Enclosing the natural occupation numbers of CaB

CaB has a bond of 2.69 Å, with z pointing from Ca to B. Ĥ is the Coulomb Hamiltonian of 5 electrons (20 more are frozen) in 8 orbitals: 7σ² 8σ² 3π¹ of Hartree–Fock (ROHF) in cc-pVTZ, and the 5 virtual combinations closest to the ANO-RCC-MB space. Its rounded integrals define a finite-basis problem, not the continuum one. Energies are in mEh, with totals counted from E(ROHF) = −701.277 Eh. The spin-averaged Fock levels are 7σ −507 (84% on B), 8σ −191 (74% on Ca), 3π −90/28, 9σ 35, 4π 70/132 and 10σ 181 (61% on Ca). Percentages are uncertified weights of orbitals on atoms and, below, of vectors in excitations i → a of the ROHF determinant (only the largest are listed).

ψ is the lowest of 252 ²B₁ states (in C₂v), and n₁ ≥ … ≥ n₈ are the eigenvalues of its spin-summed one-electron density matrix. Given sharp floors L under its energy and β under the next level, bound them from the energies E and occupations of trial states φ: configuration interaction truncated by excitation rank. Bounds are rounded outwards. Widths are taken from the printed bounds; other table entries, intermediate steps and diagnostics use unrounded values.

As an exception, sums of occupations come from their rounded bounds. The margin (±) from Weyl's inequality is rounded up.

The second ²B₁ level (63% 8σ → 9σ), rounded down, is β = −12. A verified Cholesky factorization of Ĥ − β plus a rank-one term proves that only ψ lies below it (this step needs the whole matrix, and is not timed below). A converged Temple bound gives L ≈ −69.2123. By Eckart, the angle between φ and ψ has sin²θ ≤ (E − L)/(β − L). Half of any orbital's occupation is a probability, sin²α, and no measurement separates two states by more than their angle, so α moves by at most θ. By min–max this holds for each n_k.

CISDT lies 3.3315 above L, so θ ≤ arcsin √(3.3315/57.212) ≈ 0.2438. Its n₄ = 0.2277 has α = 0.3442, so ψ's lies between 2 sin²(0.3442 − θ) and 2 sin²(0.3442 + θ), in [0.020, 0.616]. Its n₂ = 1.7251 has α = 1.1910, so ψ's lies between 2 sin²(1.1910 − θ) and 2 sin²(1.1910 + θ), in [1.318, 1.964]. Weyl's inequality with the trace distance gives only n₄ = 0.2277 ± 0.483, which does not even prove it positive. The last column divides by the uncertified true n₄ = 0.246.
φ | dimension | ms to find φ | E − L | θ ≤ | true θ (uncertified) | n₂ of φ | of ψ | n₄ of φ | of ψ | width/n₄
ROHF | 1 | <0.1 | 69.2 | no bound | – | – | – | – | – | –
CIS | 10 | 0.2 | 65.8 | no bound | – | – | – | – | – | –
CISD | 60 | 0.4 | 5.63 | 0.320 | 0.12 | 1.7529 | [1.212, 1.997] | 0.2022 | [0, 0.719] | 2.9
CISDT | 154 | 1 | 3.33 | 0.244 | 0.072 | 1.7251 | [1.318, 1.964] | 0.2277 | [0.020, 0.616] | 2.4
CISDTQ | 233 | 2 | 0.0846 | 0.0385 | 0.011 | 1.6979 | [1.640, 1.751] | 0.2450 | [0.196, 0.298] | 0.41

With CISDTQ's θ ≤ 0.0385:
occupation | φ's natural orbital | in φ | α | in ψ
n₁ | 96% 7σ | 1.9253 | 1.3763 | [1.893, 1.952]
n₂ | 95% 8σ | 1.6979 | 1.1716 | [1.640, 1.751]
n₃ | 98% 3π | 0.9816 | 0.7762 | [0.904, 1.059]
n₄ | 98% 9σ | 0.2450 | 0.3576 | [0.196, 0.298]
n₅ | 59% 3π | 0.0568 | 0.1693 | [0.034, 0.086]
n₆ | 98% 4π | 0.0436 | 0.1482 | [0.023, 0.069]
n₇ | 59% 4π | 0.0283 | 0.1192 | [0.012, 0.050]
n₈ | 98% 10σ | 0.0215 | 0.1039 | [0.008, 0.041]

The weak occupations, from n₄ on, add up to [0.27, 0.55], while 5 less the others gives [0.23, 0.57]. Between 0.02 and 1.98, a common rule for choosing active orbitals, lie n₁ to n₆, and n₇ and n₈ remain undecided. Lowering L by 0.1 would widen n₄ to [0.175, 0.325], by 1 to [0.095, 0.451] and by 10 to [0, 0.940].

Varying Ca–B, with new orbitals, CISDTQ gives:
Ca–B | E − L | β − L | θ ≤ | n₂ of φ | of ψ | n₄ of φ | of ψ
2.30 Å | 0.0783 | 58 | 0.0369 | 1.6590 (8σ) | [1.601, 1.713] | 0.2954 (9σ) | [0.245, 0.350]
2.69 Å | 0.0846 | 57 | 0.0385 | 1.6979 (8σ) | [1.640, 1.751] | 0.2450 (9σ) | [0.196, 0.298]
3.10 Å | 0.0475 | 57 | 0.0289 | 1.7495 (8σ) | [1.710, 1.787] | 0.1721 (9σ) | [0.141, 0.206]
3.60 Å | 0.0113 | 58 | 0.0141 | 1.7951 (8σ) | [1.777, 1.812] | 0.1053 (9σ) | [0.093, 0.119]
4.30 Å | 0.00111 | 63 | 0.00418 | 1.8120 (8σ) | [1.8071, 1.8169] | 0.0742 (9σ) | [0.0710, 0.0774]